Order of two Bloch levels at N in a body-centred cubic lattice with space group Im3̄

A particle in the infinite continuum has H = −∇² + V, with

V = −0.2 C₁ + 0.1 C₂
C₁ = cos(x + y) + cos(x − y) + cyclic
C₂ = cos(3x + y) + cos(3x − y) + cyclic

Lengths are in units of a/2π and energies of (2πħ/a)²/2m, for a cube of side a. Reciprocal vectors G = (h, j, l) have integer entries with h + j + l even, and |G|² = h² + j² + l².

At Bloch vector k = (1/2, 1/2, 0), sector A is even under (x, y, z) → (−x, −y, z) and (−x, −y, −z). Sector B is even under (x, y, −z), and odd under (−x, −y, −z). Bound their lowest levels, E_A and E_B, and Δ = E_B − E_A. “+ cyclic” adds the two images, under x → y → z → x, of all the terms before it in its sum.

Bounds are rounded outwards (lower ones down, upper ones up), and each term in a sum's upper bound is rounded up. Percentages, and bounds on Δ for this V, come from the printed numbers.

Term by term V ≥ −(0.2×6 + 0.1×6) = −1.8, and subdividing the cell proves V ≥ v = −0.938.

Sector A has symmetrized waves of kinetic energy 0.5, 1.5, 2.5, …, of which 15 are needed.

function | kinetic energy t | mean square
f₁ = cos(x/2 + y/2) | 0.5 | 1/2
f₂ = cos(x/2 − y/2) cos z | 1.5 | 1/4
f₃ = cos(3x/2 − y/2) | 2.5 | 1/2
f₄ = cos(x/2 − 3y/2) | 2.5 | 1/2
f₅ = cos(3x/2 + y/2) cos z | 3.5 | 1/4
f₆ = cos(x/2 + 3y/2) cos z | 3.5 | 1/4
f₇ = cos(3x/2 + 3y/2) | 4.5 | 1/2
f₈ = cos(5x/2 + y/2) | 6.5 | 1/2
f₉ = cos(x/2 − 5y/2) cos z | 7.5 | 1/4
f₁₀ = cos(5x/2 − 3y/2) | 8.5 | 1/2
f₁₁ = cos(x/2 − y/2) cos 3z | 9.5 | 1/4
f₁₂ = cos(3x/2 + y/2) cos 3z | 11.5 | 1/4
f₁₃ = cos(7x/2 − y/2) | 12.5 | 1/2
f₁₄ = cos(x/2 + 7y/2) cos z | 13.5 | 1/4
f₁₅ = cos(7x/2 + 3y/2) | 14.5 | 1/2

C₁f₁ = (1/2) f₁ + 2 f₂ + (1/2) f₃ + (1/2) f₄ + f₅ + f₆ + (1/2) f₇
C₂f₁ = (1/2) f₈ + f₉ + (1/2) f₁₀ + f₁₁ + f₁₂ + (1/2) f₁₃ + f₁₄ + (1/2) f₁₅
Vf₁ = −0.1 f₁ − 0.4 f₂ − 0.1 f₃ − 0.1 f₄ − 0.2 f₅ − 0.2 f₆ − 0.1 f₇ + 0.05 f₈ + 0.1 f₉ + 0.05 f₁₀ + 0.1 f₁₁ + 0.1 f₁₂ + 0.05 f₁₃ + 0.1 f₁₄ + 0.05 f₁₅

So f₁ has energy θ = 0.5 − 0.1 = 0.4, and squared couplings (after normalization) w₂ = 0.4²/2 = 0.08, w₃ = 0.1² = 0.01, w₄ = 0.1² = 0.01, w₅ = 0.2²/2 = 0.02, w₆ = 0.2²/2 = 0.02, w₇ = 0.1² = 0.01, w₈ = 0.05² = 0.0025, w₉ = 0.1²/2 = 0.005, w₁₀ = 0.05² = 0.0025, w₁₁ = 0.1²/2 = 0.005, w₁₂ = 0.1²/2 = 0.005, w₁₃ = 0.05² = 0.0025, w₁₄ = 0.1²/2 = 0.005 and w₁₅ = 0.05² = 0.0025. W = V − v is nonnegative with mean 0.838 in f₁, so Cauchy–Schwarz gives W ≥ |Wf₁⟩⟨Wf₁|/⟨f₁, Wf₁⟩ (Aronszajn). This rank-one term lifts the lowest level of −∇² + v from −0.438 to at least E, for any E between that and the next level, 0.562, at which Σ w/(t + v − E) ≤ 0.838²/(E + 0.438) − 0.838. At E = 0.19 the left side is 0.08/0.372 + 0.02/1.372 + 0.04/2.372 + 0.01/3.372 + 0.0025/5.372 + 0.005/6.372 + 0.0025/7.372 + 0.005/8.372 + 0.005/10.372 + 0.0025/11.372 + 0.005/12.372 + 0.0025/13.372 ≤ 0.216 + 0.015 + 0.017 + 0.003 + 0.001 + 0.001 + 0.001 + 0.001 + 0.001 + 0.001 + 0.001 + 0.001 = 0.259 and the right is at least 0.28, so E_A ≥ 0.19. V averages −0.1 in f₂, so f₁ + u f₂ has energy (0.4 − 0.4 u + 0.7 u²)/(1 + 0.5 u²), and u = 0.37 gives E_A ≤ 0.33.

Sector B starts at t = 0.5, 1.5, 2.5, …, of which 14 are needed.

function | t | mean square
g₁ = sin(x/2 + y/2) | 0.5 | 1/2
g₂ = sin(3x/2 − y/2) | 2.5 | 1/2
g₃ = sin(x/2 − 3y/2) | 2.5 | 1/2
g₄ = sin(3x/2 + y/2) cos z | 3.5 | 1/4
g₅ = sin(x/2 + 3y/2) cos z | 3.5 | 1/4
g₆ = sin(3x/2 + 3y/2) | 4.5 | 1/2
g₇ = sin(5x/2 + y/2) | 6.5 | 1/2
g₈ = sin(x/2 − 5y/2) cos z | 7.5 | 1/4
g₉ = sin(5x/2 − 3y/2) | 8.5 | 1/2
g₁₀ = sin(x/2 − y/2) cos 3z | 9.5 | 1/4
g₁₁ = sin(3x/2 + y/2) cos 3z | 11.5 | 1/4
g₁₂ = sin(7x/2 − y/2) | 12.5 | 1/2
g₁₃ = sin(x/2 + 7y/2) cos z | 13.5 | 1/4
g₁₄ = sin(7x/2 + 3y/2) | 14.5 | 1/2

C₁g₁ = −(1/2) g₁ + (1/2) g₂ − (1/2) g₃ + g₄ + g₅ + (1/2) g₆
C₂g₁ = −(1/2) g₇ + g₈ − (1/2) g₉ − g₁₀ + g₁₁ + (1/2) g₁₂ + g₁₃ + (1/2) g₁₄
Vg₁ = 0.1 g₁ − 0.1 g₂ + 0.1 g₃ − 0.2 g₄ − 0.2 g₅ − 0.1 g₆ − 0.05 g₇ + 0.1 g₈ − 0.05 g₉ − 0.1 g₁₀ + 0.1 g₁₁ + 0.05 g₁₂ + 0.1 g₁₃ + 0.05 g₁₄

Here θ = 0.5 + 0.1 = 0.6, and w₂ = 0.1² = 0.01, w₃ = 0.1² = 0.01, w₄ = 0.2²/2 = 0.02, w₅ = 0.2²/2 = 0.02, w₆ = 0.1² = 0.01, w₇ = 0.05² = 0.0025, w₈ = 0.1²/2 = 0.005, w₉ = 0.05² = 0.0025, w₁₀ = 0.1²/2 = 0.005, w₁₁ = 0.1²/2 = 0.005, w₁₂ = 0.05² = 0.0025, w₁₃ = 0.1²/2 = 0.005 and w₁₄ = 0.05² = 0.0025. Now W has mean 1.038, and E = 0.554 lies between −0.438 and 0.562. The sum is 0.02/1.008 + 0.04/2.008 + 0.01/3.008 + 0.0025/5.008 + 0.005/6.008 + 0.0025/7.008 + 0.005/8.008 + 0.005/10.008 + 0.0025/11.008 + 0.005/12.008 + 0.0025/13.008 ≤ 0.0199 + 0.0200 + 0.0034 + 0.0005 + 0.0009 + 0.0004 + 0.0007 + 0.0005 + 0.0003 + 0.0005 + 0.0002 = 0.0473, against 1.038²/0.992 − 1.038 ≥ 0.0481, so E_B ≥ 0.554. V averages −0.05 in g₄, so g₁ + u g₄ has energy (0.6 − 0.2 u + 1.725 u²)/(1 + 0.5 u²), and u = 0.07 gives E_B ≤ 0.593.

So far 0.224 ≤ Δ ≤ 0.403, which already puts A lower. Now let P project on a sector's n functions of least kinetic energy, listed above or not. Ritz's upper bound ignores the rest. Schur's lower bound keeps the couplings to them, but lowers V to −0.938 among them. Aronszajn's lowers W = V + 0.938 ≥ 0 to WP(PWP)⁻¹PW, and also bounds the second level, which Temple's inequality needs.

sector | n | Ritz (upper) | Schur | Aronszajn | Temple | (upper − best lower)/splitting | time
A | 1 | 0.40 | 0.16 | 0.20 | −0.05 | 71% | 4 ms
A | 4 | 0.309 | 0.276 | 0.279 | 0.220 | 11% | 5 ms
A | 9 | 0.2868 | 0.2837 | 0.2837 | 0.2627 | 1.1% | 6 ms
A | 21 | 0.2853 | 0.2839 | 0.2839 | 0.2711 | 0.50% | 8 ms
A | 52 | 0.2840207 | 0.2840114 | 0.2840115 | 0.2838554 | 0.0033% | 16 ms
A | 119 | 0.28401179 | 0.28401174 | 0.28401174 | 0.28401054 | 1.8×10⁻⁵% | 46 ms
B | 1 | 0.600 | 0.553 | 0.555 | no bound | 16% | 4 ms
B | 4 | 0.590 | 0.559 | 0.561 | 0.495 | 10% | 5 ms
B | 9 | 0.5703 | 0.5658 | 0.5659 | 0.5343 | 1.6% | 6 ms
B | 21 | 0.5676 | 0.5662 | 0.5662 | 0.5525 | 0.50% | 7 ms
B | 52 | 0.5663836 | 0.5663754 | 0.5663754 | 0.5662094 | 0.0029% | 15 ms
B | 119 | 0.56637573 | 0.56637568 | 0.56637568 | 0.56637397 | 1.8×10⁻⁵% | 45 ms

Hence 0.28236389 ≤ Δ ≤ 0.28236399, and A is lower. Among all the levels at this k (uncertified), E_A is band 1 and E_B is band 2.

First-order perturbation theory gives Δ = 0.2. Second order gives 0.4 − 0.08/1 − 0.02/2 − 0.04/3 − 0.01/4 − 0.0025/6 − 0.005/7 − 0.0025/8 − 0.005/9 − 0.005/11 − 0.0025/12 − 0.005/13 − 0.0025/14 ≈ 0.29094 for A, which is provably too high, by about 2.5% of |Δ|. For B it gives 0.6 − 0.02/2 − 0.04/3 − 0.01/4 − 0.0025/6 − 0.005/7 − 0.0025/8 − 0.005/9 − 0.005/11 − 0.0025/12 − 0.005/13 − 0.0025/14 ≈ 0.57094, which is provably too high, by about 1.6% of |Δ|.

By Hellmann–Feynman, ⟨C⟩ is a level's slope in that term's amplitude. The means in the converged states are uncertified, and the last column is proved.

term | mean in f₁ | in state A | in g₁ | in state B | Δ without the term
C₁ | 1/2 | 1.63 | −1/2 | −0.18 | [−0.000020, −0.000019]
C₂ | 0 | −0.04 | 0 | −0.08 | [0.286, 0.287]

Removing C₁ reverses the order.